Smearing bounds for a quantum plasma of three species

Point charges Z fill space on a rigid background of charge density −3/(4πr_s³), with Coulomb forces, in Hartree units. We bound the ground-state energy per particle, ε, at r_s = 0.04, 0.15, 1.5 and 4.

Species | Fixed share | Z | Mass | Statistics
A | 0.1 | 1 | 1 | Fermi, four flavours
B | 0.6 | 3 | 5 | Fermi, one flavour
C | 0.3 | 5 | 8 | Bose

Bounds are rounded outwards (lower ones down, upper ones up) unless marked ≈, and each species' trial energy is rounded up. Gaps come from the printed numbers.

Following Lieb and Narnhofer, smear each charge over a radius R, with a share Q(y) of it within yR. By Newton's theorem that lowers the repulsion, and with the self-energies Z²α/R added the electrostatic energy is positive. Here α = (1 + ∫₀¹Q²/y² dy)/2. The background costs ZβR²/(2r_s³) more, with β = ∫₀¹y² dQ. The best R = r_s∛(Zα/β) bounds the potential energy by −cZ^(5/3)/r_s, where c = (3/2)∛(α²β).

(a) The density ∝ (1 + y)(1 − y⁶)/y has Q = (36/43)y² + (24/43)y³ − (9/43)y⁸ − (8/43)y⁹, so Q²/y² = (1296/1849)y² + (1728/1849)y³ + (576/1849)y⁴ − (648/1849)y⁸ − (1008/1849)y⁹ − (384/1849)y¹⁰ + (81/1849)y¹⁴ + (144/1849)y¹⁵ + (64/1849)y¹⁶. Then 2α = 1 + 432/1849 + 432/1849 + 576/9245 − 72/1849 − 504/9245 − 384/20339 + 27/9245 + 9/1849 + 64/31433 = 2467143/1728815, and β = 18/43 + 72/215 − 36/215 − 72/473 = 1026/2365. So ∛(α/β) = 1.180 and c ≤ 0.9068.

(b) The density ∝ y²(1 + 5y³)(1 − y³) has Q = (22/27)y⁵ + (55/27)y⁸ − (50/27)y¹¹, so Q²/y² = (484/729)y⁸ + (2420/729)y¹¹ + (275/243)y¹⁴ − (5500/729)y¹⁷ + (2500/729)y²⁰. Then 2α = 1 + 484/6561 + 605/2187 + 55/729 − 2750/6561 + 2500/15309 = 53735/45927, and β = 110/189 + 44/27 − 550/351 = 176/273. So ∛(α/β) = 0.9681 and c ≤ 0.9064.

(c) The density ∝ y³(1 + 4y²)(1 − y²) has Q = (20/17)y⁶ + (45/17)y⁸ − (48/17)y¹⁰, so Q²/y² = (400/289)y¹⁰ + (1800/289)y¹² + (105/289)y¹⁴ − (4320/289)y¹⁶ + (2304/289)y¹⁸. Then 2α = 1 + 400/3179 + 1800/3757 + 7/289 − 4320/4913 + 2304/5491 = 15610528/13348621, and β = 15/17 + 36/17 − 40/17 = 11/17. So ∛(α/β) = 0.9668 and c ≤ 0.9073.

The uniform ball has α = β = 3/5 and c = 9/10, the best of these. Here ⟨Z^(5/3)⟩ = 0.1 + 0.6 × 6.2403 + 0.3 × 14.620 = 8.2302, which one radius for all would raise to ∛(⟨Z²⟩²⟨Z⟩) = ∛(13² × 3.4) = 8.3136. Ideal Fermi seas bound the kinetic energy by (0.1 × 0.066324 + 0.6 × 0.11037)/r_s² ≈ 0.072854/r_s². From above, fermions take the best of a Fermi sea, a polarized one and a polarized determinant of Gaussians on a bcc lattice while bosons take a Bogoliubov state or a bcc crystal of Gaussians. The species are either mixed but independent, or apart in neutral domains, and the table has each one's energy per particle.

r_s | 0.04 | 0.15 | 1.5 | 4
ε ≥, uniform balls of one radius | −141.6 | −46.65 | −4.956 | −1.867
ε ≥, (a) | −141.1 | −46.52 | −4.944 | −1.862
ε ≥, (b) | −141.0 | −46.50 | −4.941 | −1.861
ε ≥, (c) | −141.2 | −46.55 | −4.946 | −1.863
ε ≥, uniform balls with R ∝ ∛Z | −139.7 | −46.15 | −4.906 | −1.848
A mixed | 38.7 (sea) | 2.20 (sea) | −0.045 (sea) | −0.037 (crystal)
B mixed | −3.8 (sea) | −15.69 (crystal) | −2.554 (crystal) | −1.024 (crystal)
C mixed | −150.8 (crystal) | −52.91 (crystal) | −6.218 (crystal) | −2.394 (crystal)
ε ≤, mixed | −43.6 | −25.06 | −3.402 | −1.336
A apart | 426.0 (sea) | 28.52 (sea) | 0.067 (sea) | −0.047 (sea)
B apart | 15.4 (sea) | −17.43 (crystal) | −3.094 (crystal) | −1.252 (crystal)
C apart | −179.3 (crystal) | −66.83 (crystal) | −8.086 (crystal) | −3.126 (crystal)
ε ≤, apart | −1.9 | −27.65 | −4.275 | −1.693
best gap/(0.9⟨Z^(5/3)⟩/r_s) | 52% | 37% | 13% | 8.4%